Is the CCSD density matrix that of any state? AsN at 1.9 Å, (10e, 8o)

The bond is stretched from 1.60 to 1.9 Å. H is the Coulomb Hamiltonian of 10 electrons in the 8 natural orbitals of a ¹A₁ CASSCF/cc-pVDZ solution, with 15 inner orbitals (8 a₁, 1 a₂, 3 b₁, 3 b₂) kept full. This finite model is defined by its integrals in double precision, and its lower bounds say nothing about the continuum.

Orbitals (C2v labels; main atomic weights):
1 (a₁): mainly s (σ); As 4s 62%, N 2s 38%
2 (a₁): mainly s (σ); N 2s 55%, As 4s 32%
3 (a₁): σ; N 2p 60%, As 4p 38%
4 (b₁), 5 (b₂): π; N 2p 51%, As 4p 48%
6 (b₁), 7 (b₂): π*; As 4p 51%, N 2p 49%
8 (a₁): σ*; As 4p 50%, N 2p 32%

The determinant Φ with occupations |22222000⟩ lies at −2288.4567 hartree. E is H's lowest singlet eigenvalue, in millihartree (mEh) from there, and −E will be called the correlation energy. Which positivity conditions do the CCSD moments break, and does that take the CCSD energy below E?

Energy bounds are rounded outwards (lower ones down, upper ones up), and the Hartree–Fock, MP2, CCSD and CCSD(T) energies towards E. The bounds' gaps, and the percentages that follow, come from the printed numbers.

⟨H⟩ is linear in the one- and two-electron density matrices (the moments), so its minimum under conditions that every state obeys is a lower bound, here certified in interval arithmetic. The minimizing moments are called the optimum. With annihilators a, occupations n = a†a and their total N, ⟨B†B⟩ ≥ 0 for any linear combination B of monomials aa (D), a†a† (Q) or a†a (G). For aaa (T1) or a†aa (T2), the three-electron terms cancel in ⟨B†B + BB†⟩ ≥ 0. The moments are spin-invariant, and obey the sum rules ⟨X(N − 10)⟩ = ⟨XS_z⟩ = 0 for X = 1 or a†a.

Full CI (328 ¹A₁ functions) gives a state Ψ with the leading weights |22222000⟩ 0.790, |22202200⟩ 0.048, |22220020⟩ 0.048, |22211110⟩ 0.043, |22112101⟩ 0.015, |22121011⟩ 0.015. Ψ proves E ≤ −208.52 and is numerically exact, so a lower bound's gap to that is its own slack. MP2, CCSD (iterated from the CISD amplitudes) and CCSD(T) are floating-point values for the same H, on the restricted Hartree–Fock solution that Φ relaxes to. Its HOMO–LUMO gap is 0.38 hartree. In mEh from Φ, it lies at −1.34, MP2 at −209.87, CCSD at −199.46 and CCSD(T) at −205.32.

The CCSD moments are symmetrized matrix elements between its left (Λ) and right states. They obey the sum rules and give its energy, but since the two states differ, squares need not be positive. Like the optima, they are uncertified. In this selection, n with no arrow counts both spins, and S is an orbital's spin.
rounded mean of | Ψ | CCSD | DQG+T1+T2 | DQG
n₁ | 1.995 | 1.996 | 1.994 | 1.989
n₂ | 1.989 | 1.992 | 1.988 | 1.982
n₃ | 1.933 | 1.942 | 1.931 | 1.920
n₄ | 1.807 | 1.820 | 1.801 | 1.799
n₅ | 1.807 | 1.816 | 1.801 | 1.799
n₆ | 0.199 | 0.184 | 0.205 | 0.217
n₇ | 0.199 | 0.188 | 0.205 | 0.217
n₈ | 0.070 | 0.061 | 0.073 | 0.077
a†₆↑a†₆↓a₄↓a₄↑ | −0.229 | −0.226 | −0.231 | −0.238
a†₈↑a†₈↓a₃↓a₃↑ | −0.107 | −0.102 | −0.110 | −0.129
a†₆↑a†₆↓a₂↓a₂↑ | −0.043 | −0.039 | −0.044 | −0.053
S₄·S₅ | −0.031 | −0.038 | −0.034 | −0.040
S₃·S₈ | −0.020 | −0.018 | −0.019 | −0.025

An eigenvalue is the least value of a condition's mean square over B with coefficients of norm 1. For the CCSD moments:
condition | eigenvalue | its operator B
D | −0.0038 | 0.74 a₆↓a₆↑ − 0.63 a₇↓a₇↑ + 0.18 a₄↓a₄↑ − 0.15 a₅↓a₅↑ + …
Q | −0.0041 | 0.74 a†₄↑a†₄↓ − 0.62 a†₅↑a†₅↓ + 0.18 a†₆↑a†₆↓ − 0.15 a†₇↑a†₇↓ + …
G | −0.0043 | 0.51 a†₄↑a₆↑ + 0.51 a†₄↓a₆↓ − 0.46 a†₅↑a₇↑ − 0.46 a†₅↓a₇↓ + …
T1 | −0.0036 | 0.58 a₆↓a₆↑a₁↑ − 0.49 a₇↓a₇↑a₁↑ + 0.45 a₆↓a₆↑a₂↑ − 0.37 a₇↓a₇↑a₂↑ + 0.14 a₄↓a₄↑a₁↑ + …
T2 | −0.0083 | 0.44 n₇↑a₅↑ + 0.38 n₇↓a₅↑ − 0.31 a†₅↓a₇↓a₇↑ + 0.24 a†₆↓a₇↓a₄↑ − 0.23 n₅↓a₅↑ + …

CCSD violates D, for example on orbitals 2 [mainly s (σ)], 4 [π] and 6 [π*]. Take B₁ = a₂↓a₂↑, B₂ = a₄↓a₄↑ and B₃ = a₆↓a₆↑.
rounded mean of | Ψ | CCSD
B₁†B₁ = n₂↑n₂↓ | 0.9939 | 0.9959
B₂†B₂ = n₄↑n₄↓ | 0.8714 | 0.8760
B₃†B₃ = n₆↑n₆↓ | 0.0676 | 0.0581
B₁†B₂ = a†₂↑a†₂↓a₄↓a₄↑ | 0.0125 | 0.0114
B₁†B₃ = a†₂↑a†₂↓a₆↓a₆↑ | −0.0435 | −0.0394
B₂†B₃ = a†₄↑a†₄↓a₆↓a₆↑ | −0.2292 | −0.2264
For B = B₁ + 5B₂ + 19B₃, the last column gives ⟨B†B⟩ = 0.9959 + 25×0.8760 + 361×0.0581 + 10×0.0114 − 38×0.0394 − 190×0.2264 = −0.5292, against 2.1065 in Ψ.

CCSD violates Q, for example on orbitals 4 [π] and 6 [π*]. Take B₁ = a†₆↑a†₆↓ and B₂ = a†₄↑a†₄↓.
rounded mean of | Ψ | CCSD
B₁†B₁ = (1−n₆↑)(1−n₆↓) = 1 − n₆↑ − n₆↓ + n₆↑n₆↓ | 0.8682 | 0.8739
B₂†B₂ = (1−n₄↑)(1−n₄↓) = 1 − n₄↑ − n₄↓ + n₄↑n₄↓ | 0.0644 | 0.0561
B₁†B₂ = a₆↓a₆↑a†₄↑a†₄↓ = a†₄↑a†₄↓a₆↓a₆↑ | −0.2292 | −0.2264
In the last column the cross term's size exceeds the Cauchy–Schwarz limit √(0.8739×0.0561) = 0.2214. For B = B₁ + 4B₂, ⟨B†B⟩ = 0.8739 + 16×0.0561 − 8×0.2264 = −0.0397, against 0.0650 in Ψ.

CCSD violates G, for example on orbitals 4, 5 [π] and 6, 7 [π*]. Take B₁ = a†₇↓a₄↓ and B₂ = a†₅↑a₆↑.
rounded mean of | Ψ | CCSD
B₁†B₁ = n₄↓(1−n₇↓) = n₄↓ − n₄↓n₇↓ | 0.8271 | 0.8273
B₂†B₂ = (1−n₅↑)n₆↑ = n₆↑ − n₅↑n₆↑ | 0.0233 | 0.0114
B₁†B₂ = a†₄↓a₇↓a†₅↑a₆↑ = −a†₄↓a†₅↑a₇↓a₆↑ | −0.0886 | −0.1039
In the last column the cross term's size exceeds the Cauchy–Schwarz limit √(0.8273×0.0114) = 0.0971. For B = B₁ + 7B₂, ⟨B†B⟩ = 0.8273 + 49×0.0114 − 14×0.1039 = −0.0687, against 0.7284 in Ψ.

CCSD violates T1, for example on orbitals 1 [mainly s (σ)], 4, 5 [π] and 6, 7 [π*]. Take B₁ = a₄↓a₄↑a₁↑, B₂ = a₅↓a₅↑a₁↑, B₃ = a₇↓a₇↑a₁↑ and B₄ = a₆↓a₆↑a₁↑ (braces are anticommutators).
rounded mean of | Ψ | CCSD
{B₁†, B₁} = n₁↑n₄↑n₄↓ + (1−n₁↑)(1−n₄↑)(1−n₄↓) = 1 − n₁↑ − n₄↑ − n₄↓ + n₁↑n₄↑ + n₁↑n₄↓ + n₄↑n₄↓ | 0.8695 | 0.8744
{B₂†, B₂} = n₁↑n₅↑n₅↓ + (1−n₁↑)(1−n₅↑)(1−n₅↓) | 0.8695 | 0.8730
{B₃†, B₃} = n₁↑n₇↑n₇↓ + (1−n₁↑)(1−n₇↑)(1−n₇↓) | 0.0680 | 0.0613
{B₄†, B₄} = n₁↑n₆↑n₆↓ + (1−n₁↑)(1−n₆↑)(1−n₆↓) | 0.0680 | 0.0589
{B₁†, B₂} = [n₁↑ + (1−n₁↑)]a†₄↑a†₄↓a₅↓a₅↑ = a†₄↑a†₄↓a₅↓a₅↑ | 0.0085 | 0.0112
{B₁†, B₃} = [n₁↑ + (1−n₁↑)]a†₄↑a†₄↓a₇↓a₇↑ = a†₄↑a†₄↓a₇↓a₇↑ | −0.0188 | −0.0223
{B₁†, B₄} = [n₁↑ + (1−n₁↑)]a†₄↑a†₄↓a₆↓a₆↑ = a†₄↑a†₄↓a₆↓a₆↑ | −0.2292 | −0.2264
{B₂†, B₃} = [n₁↑ + (1−n₁↑)]a†₅↑a†₅↓a₇↓a₇↑ = a†₅↑a†₅↓a₇↓a₇↑ | −0.2292 | −0.2301
{B₂†, B₄} = [n₁↑ + (1−n₁↑)]a†₅↑a†₅↓a₆↓a₆↑ = a†₅↑a†₅↓a₆↓a₆↑ | −0.0188 | −0.0195
{B₃†, B₄} = [n₁↑ + (1−n₁↑)]a†₇↑a†₇↓a₆↓a₆↑ = a†₇↑a†₇↓a₆↓a₆↑ | 0.0111 | 0.0134
For B = B₁ − B₂ − 4B₃ + 4B₄, the last column gives ⟨B†B + BB†⟩ = 0.8744 + 0.8730 + 16×0.0613 + 16×0.0589 − 2×0.0112 + 8×0.0223 − 8×0.2264 − 8×0.2301 + 8×0.0195 − 32×0.0134 = −0.0982, against 0.1764 in Ψ.

CCSD violates T2, for example on orbitals 1 [mainly s (σ)], 4 [π] and 6 [π*]. Take B₁ = a†₁↓a₆↓a₆↑ and B₂ = a†₁↓a₄↓a₄↑.
rounded mean of | Ψ | CCSD
{B₁†, B₁} = (1−n₁↓)n₆↑n₆↓ + n₁↓(1−n₆↑)(1−n₆↓) = n₁↓ − n₁↓n₆↑ − n₁↓n₆↓ + n₆↑n₆↓ | 0.8677 | 0.8731
{B₂†, B₂} = (1−n₁↓)n₄↑n₄↓ + n₁↓(1−n₄↑)(1−n₄↓) | 0.0662 | 0.0576
{B₁†, B₂} = [(1−n₁↓) + n₁↓]a†₆↑a†₆↓a₄↓a₄↑ = a†₆↑a†₆↓a₄↓a₄↑ | −0.2292 | −0.2264
In the last column the cross term's size exceeds the Cauchy–Schwarz limit √(0.8731×0.0576) = 0.2243. For B = B₁ + 4B₂, ⟨B†B + BB†⟩ = 0.8731 + 16×0.0576 − 8×0.2264 = −0.0165, against 0.0933 in Ψ.

The lower bounds L are:
conditions | L | gap over −E | seconds
DQ | −1277.92 | 513% | 0.08
DQG | −225.14 | 8.0% | 0.1
DQG+T1 | −221.94 | 6.4% | 0.3
DQG+T1+T2 | −211.50 | 1.4% | 1.8
Each comes with an identity ⟨H⟩ − L = a sum of squares, which holds for any moments that obey the sum rules. Split by condition, the certificates found give, in mEh:
certificate | moments | D | Q | G | T1 | T2 | rounding | ⟨H⟩ − L
DQ | Ψ | 73.85 | 995.54 | – | – | – | 0.01 | 1069.40
DQ | CCSD | 73.45 | 1005.01 | – | – | – | 0.00 | 1078.46
DQG | Ψ | 0.23 | 4.23 | 12.14 | – | – | 0.02 | 16.62
DQG | CCSD | 0.12 | 3.86 | 21.69 | – | – | 0.01 | 25.68
DQG+T1 | Ψ | 0.00 | 2.45 | 6.68 | 4.28 | – | 0.01 | 13.42
DQG+T1 | CCSD | 0.00 | 2.12 | 17.56 | 2.80 | – | 0.00 | 22.48
DQG+T1+T2 | Ψ | 0.00 | 0.04 | 0.21 | 0.00 | 2.72 | 0.01 | 2.98
DQG+T1+T2 | CCSD | 0.00 | 0.38 | 1.39 | 0.00 | 10.27 | 0.00 | 12.04

CCSD is at least 9.06 mEh above E (about 4.3% of −E), although no state has its moments. CCSD(T) is at least 3.20 mEh above E (about 1.5% of −E). MP2 lies within the last pair of printed bounds, which do not say on which side of E it is.